Four spins coupled to three boson modes

X and Z are Pauli matrices, a string is a product of them, and a₁, a₂ and a₃ annihilate bosons. Enclose the lowest eigenvalue E₀ of
  (a) H = Z₁Z₄ − 3X₁ − X₂ − 4X₃ − 3X₄ + 4a₁†a₁ + (a₁ + a₁†)(2Z₁ + Z₂ + Z₃) + a₂†a₂ + (a₂ + a₂†)(Z₁ − Z₂ + 2Z₃ − Z₄) + a₃†a₃ + (a₃ + a₃†)(Z₁ − Z₄)
  (b) H = Z₁Z₄ − 4X₁ − X₂ − 4X₃ − 2X₄ + a₁†a₁ + (a₁ + a₁†)(Z₁ + 2Z₂ + 2Z₃) + 4a₂†a₂ + (a₂ + a₂†)(−Z₁ + 2Z₂ + Z₃ + 2Z₄) + 2a₃†a₃ + (a₃ + a₃†)(Z₁ + 2Z₄)
  (c) H = −2Z₁Z₄ − 2X₁ − 4X₂ − 3X₃ − 4X₄ + 4a₁†a₁ + (a₁ + a₁†)(Z₁ + Z₂ + Z₃) + a₂†a₂ + (a₂ + a₂†)(2Z₁ + Z₂ + 2Z₃ + Z₄) + a₃†a₃ + (a₃ + a₃†)(Z₁ + Z₄)

Bounds are rounded outwards (lower ones down, upper ones up). Percentages come from the rounded numbers as printed.

(a) A mode of frequency ω that couples to a spin operator Q has ωa†a + (a + a†)Q = ω(a + Q/ω)†(a + Q/ω) − Q²/ω. The first term is nonnegative, and is dropped. Here Q²/ω is
  (2Z₁ + Z₂ + Z₃)²/4 = 3/2 + Z₁Z₂ + Z₁Z₃ + (1/2)Z₂Z₃, for a₁
  (Z₁ − Z₂ + 2Z₃ − Z₄)²/1 = 7 − 2Z₁Z₂ + 4Z₁Z₃ − 2Z₁Z₄ − 4Z₂Z₃ + 2Z₂Z₄ − 4Z₃Z₄, for a₂
  (Z₁ − Z₄)²/1 = 2 − 2Z₁Z₄, for a₃
so H ≥ −21/2 + K, with K = 5Z₁Z₄ − 3X₁ − X₂ − 4X₃ − 3X₄ + Z₁Z₂ − 5Z₁Z₃ + (7/2)Z₂Z₃ − 2Z₂Z₄ + 4Z₃Z₄. On any set of mutually anticommuting strings P, Σ⟨P⟩² ≤ 1, because the operator Σ⟨P⟩P has the mean Σ⟨P⟩² and squares to that same number. These inequalities can be added with weights. The weighted sets
  2 × {X₁, Z₁Z₂}
  9 × {X₁, Z₁Z₃}
  1 × {X₃, Z₁Z₃}
  1 × {X₂, Z₂Z₃}
  6 × {X₃, Z₂Z₃}
  10 × {Z₁Z₄, X₄}
  3 × {X₂, Z₂Z₄}
  1 × {X₄, Z₂Z₄}
  8 × {X₃, Z₃Z₄}
add up to 10⟨Z₁Z₄⟩² + 11⟨X₁⟩² + 4⟨X₂⟩² + 15⟨X₃⟩² + 11⟨X₄⟩² + 2⟨Z₁Z₂⟩² + 10⟨Z₁Z₃⟩² + 7⟨Z₂Z₃⟩² + 4⟨Z₂Z₄⟩² + 8⟨Z₃Z₄⟩² ≤ 41. By Cauchy–Schwarz, with each squared coupling divided by its coefficient in that sum,
  ⟨K⟩² ≤ 41·(25/10 + 9/11 + 1/4 + 16/15 + 9/11 + 1/2 + 25/10 + (49/4)/7 + 4/4 + 16/8) = 178637/330,
so E₀ ≥ −33.7664.

For an upper bound, give the spins (⟨Z⟩, ⟨X⟩) = (0.96, 0.28), (−1, 0), (0.96, 0.28), (−0.96, 0.28), so that ⟨Q⟩ is 1.88 for a₁, 4.84 for a₂ and 1.92 for a₃. A coherent state with a = −⟨Q⟩/ω adds −⟨Q⟩²/ω, and ⟨H⟩ = 0.96·(−0.96) − 3·0.28 − 4·0.28 − 3·0.28 − 0.25·3.5344 − 23.4256 − 3.6864 = −31.7172.

Hence −33.7664 ≤ E₀ ≤ −31.7172, a gap of 6.5% of the trial energy's depth below the mean over all spin states with no bosons (at 0).

(b) Here Q²/ω is
  (Z₁ + 2Z₂ + 2Z₃)²/1 = 9 + 4Z₁Z₂ + 4Z₁Z₃ + 8Z₂Z₃, for a₁
  (−Z₁ + 2Z₂ + Z₃ + 2Z₄)²/4 = 5/2 − Z₁Z₂ − (1/2)Z₁Z₃ − Z₁Z₄ + Z₂Z₃ + 2Z₂Z₄ + Z₃Z₄, for a₂
  (Z₁ + 2Z₄)²/2 = 5/2 + 2Z₁Z₄, for a₃
so H ≥ −14 + K, with K = −4X₁ − X₂ − 4X₃ − 2X₄ − 3Z₁Z₂ − (7/2)Z₁Z₃ − 9Z₂Z₃ − 2Z₂Z₄ − Z₃Z₄. The weighted sets
  3 × {X₁, Z₁Z₂}
  3 × {X₁, Z₁Z₃}
  2 × {X₂, Z₂Z₃}
  6 × {X₃, Z₂Z₃}
  2 × {X₄, Z₂Z₄}
  1 × {X₄, Z₃Z₄}
add up to 6⟨X₁⟩² + 2⟨X₂⟩² + 6⟨X₃⟩² + 3⟨X₄⟩² + 3⟨Z₁Z₂⟩² + 3⟨Z₁Z₃⟩² + 8⟨Z₂Z₃⟩² + 2⟨Z₂Z₄⟩² + ⟨Z₃Z₄⟩² ≤ 17. By Cauchy–Schwarz,
  ⟨K⟩² ≤ 17·(16/6 + 1/2 + 16/6 + 4/3 + 9/3 + (49/4)/3 + 81/8 + 4/2 + 1) = 3723/8,
so E₀ ≥ −35.5726.

For an upper bound, give the spins (⟨Z⟩, ⟨X⟩) = (0.96, 0.28), (1, 0), (0.96, 0.28), (0.96, 0.28), so that ⟨Q⟩ is 4.88 for a₁, 3.92 for a₂ and 2.88 for a₃. Then ⟨H⟩ = 0.96·0.96 − 4·0.28 − 4·0.28 − 2·0.28 − 23.8144 − 0.25·15.3664 − 0.5·8.2944 = −33.6816.

Hence −35.5726 ≤ E₀ ≤ −33.6816, a gap of 5.6% of the trial energy's depth below the mean over all spin states with no bosons (at 0).

(c) Here Q²/ω is
  (Z₁ + Z₂ + Z₃)²/4 = 3/4 + (1/2)Z₁Z₂ + (1/2)Z₁Z₃ + (1/2)Z₂Z₃, for a₁
  (2Z₁ + Z₂ + 2Z₃ + Z₄)²/1 = 10 + 4Z₁Z₂ + 8Z₁Z₃ + 4Z₁Z₄ + 4Z₂Z₃ + 2Z₂Z₄ + 4Z₃Z₄, for a₂
  (Z₁ + Z₄)²/1 = 2 + 2Z₁Z₄, for a₃
so H ≥ −51/4 + K, with K = −8Z₁Z₄ − 2X₁ − 4X₂ − 3X₃ − 4X₄ − (9/2)Z₁Z₂ − (17/2)Z₁Z₃ − (9/2)Z₂Z₃ − 2Z₂Z₄ − 4Z₃Z₄. The weighted sets
  1 × {X₁, Z₁Z₂}
  1 × {X₂, Z₁Z₂}
  2 × {X₁, Z₁Z₃}
  2 × {X₃, Z₁Z₃}
  2 × {X₂, Z₂Z₃}
  4 × {Z₁Z₄, X₄}
  1 × {X₂, Z₂Z₄}
  1 × {X₃, Z₃Z₄}
  1 × {X₄, Z₃Z₄}
add up to 4⟨Z₁Z₄⟩² + 3⟨X₁⟩² + 4⟨X₂⟩² + 3⟨X₃⟩² + 5⟨X₄⟩² + 2⟨Z₁Z₂⟩² + 4⟨Z₁Z₃⟩² + 2⟨Z₂Z₃⟩² + ⟨Z₂Z₄⟩² + 2⟨Z₃Z₄⟩² ≤ 15. By Cauchy–Schwarz,
  ⟨K⟩² ≤ 15·(64/4 + 4/3 + 16/4 + 9/3 + 16/5 + (81/4)/2 + (289/4)/4 + (81/4)/2 + 4 + 16/2) = 18683/16,
so E₀ ≥ −46.9215.

For an upper bound, give the spins (⟨Z⟩, ⟨X⟩) = (−1, 0), (−0.96, 0.28), (−1, 0), (−0.96, 0.28), so that ⟨Q⟩ is −2.96 for a₁, −5.92 for a₂ and −1.96 for a₃. Then ⟨H⟩ = −2·(−1)·(−0.96) − 4·0.28 − 4·0.28 − 0.25·8.7616 − 35.0464 − 3.8416 = −45.2384.

Hence −46.9215 ≤ E₀ ≤ −45.2384, a gap of 3.7% of the trial energy's depth below the mean over all spin states with no bosons (at 0).